The transverse-field Ising model on a rectified triangular prism, at Γ = 1

With Pauli matrices on 9 sites, H = C − Γ Σ Xᵢ and C = Σ J ZᵢZⱼ over 18 bonds:
J = 2 on 1–3, 1–5, 2–3, 2–7, 3–4, 3–8, 4–5, 5–6, 5–9, 6–7, 7–8, 7–9
J = −1 on 1–2, 1–6, 2–6, 4–8, 4–9, 8–9
Bound the lowest energy E₀.

Bounds are rounded outwards (lower ones down, upper ones up), and the values g(b) are rounded down before they are summed. Errors come from the printed bounds.

C is least, −30, in 2 configurations, such as {3,5,7} down. So −30 − 9×1 = −39 ≤ E₀ ≤ −30. Give each site half of its bonds' energy, of size at most ½Σ|J|. Xᵢ anticommutes with that, so E₀ ≥ −6×√(1² + 3²) − 3×√(1² + 4²) ≥ −31.343.

No off-diagonal element is positive, so E₀ ≥ min Hψ/ψ over configurations, for any ψ > 0 (Barta). Take ψ = r^(C/2) with r = 0.73. If flipping site i raises C by 2bᵢ, then Hψ/ψ = Σ g(bᵢ) with g(b) = −b/2 − 0.73ᵇ, which is at least −4.081 at b = 8, −3.152 at 6, −2.284 at 4, −1.533 at 2, −1 at 0, −0.877 at −2, −1.522 at −4, −3.608 at −6, −8.4 at −8. The worst configuration at each value of C:
C | configurations | down spins of the worst | Hψ/ψ
−30 | 2 | {3,5,7} | 3g(8) + 6g(6) ≥ −31.155
−18 | 12 | {1,3,5,7} | g(8) + 3g(6) + 4g(4) + g(−6) ≥ −26.281
−14 | 6 | {3,5} | 2g(8) + 2g(6) + 4g(2) + g(−8) ≥ −28.998
−10 | 48 | {1,2,4,6} | 3g(6) + 2g(4) + g(2) + g(0) + 2g(−4) ≥ −19.601
−6 | 88 | {1,3,4,5,7} | g(8) + 4g(4) + 2g(0) + 2g(−6) ≥ −22.433
−2 | 72 | {1,3,5} | g(6) + 2g(4) + 2g(2) + 2g(0) + g(−6) + g(−8) ≥ −24.794
2 | 150 | {3} | g(8) + 4g(2) + 2g(−2) + 2g(−8) ≥ −28.767
6 | 48 | {1,3} | g(4) + 2g(2) + g(0) + 2g(−2) + 2g(−4) + g(−8) ≥ −19.548
10 | 72 | {1,3,4,5} | 6g(0) + 2g(−6) + g(−8) ≥ −21.616
14 | 12 | {1} | g(2) + 3g(−2) + 4g(−4) + g(−8) ≥ −18.652
18 | 2 | {} | 6g(−2) + 3g(−8) ≥ −30.462
So Barta's bound is E₀ ≥ −31.155.

The eigenvector certifies −30.68837 ≤ E₀ ≤ −30.68836. It has mean X ≈ 0.15, and weight ≈ 0.95 on the 2 minima of C. Optimized Barta and Rayleigh bounds, with sizes counted after symmetry, and errors from that upper end relative to the 0.68836 that it gains below −30:
  log ψ ∝ C (1 parameter): −31.135 (65%) and −30.587 (15%)
  a weight per bond (2 parameters): −30.784 (14%) and −30.594 (14%)
  + ZᵢZⱼ at distance 2 (6 parameters): −30.714 (3.7%) and −30.666 (3.2%)
  + any function of each bᵢ (11 parameters, 0.1 s): −30.6894 (0.15%) and −30.68762 (0.11%)
Minimizing ⟨H⟩ subject only to ⟨O†O⟩ ≥ 0 needs no enumeration. It gives −30.795 (15%; 20 moments) with O spanned by 1 and single Paulis, −30.795 (15%; 43 moments) with bond ZZ too and −30.6898 (0.21%; 265 moments, 0.7 s) with all bond strings.

The two simple lower bounds at other fields, each retuned:
Γ | anticommutation ≥ | r | Barta ≥ | E₀ ≤
0.25 | −30.09 | 0.61 | −30.10 | −30.04
3 | −40.46 | 0.8516 | −39.36 | −36.33
10 | −94.96 | 0.9497 | −93.88 | −91.50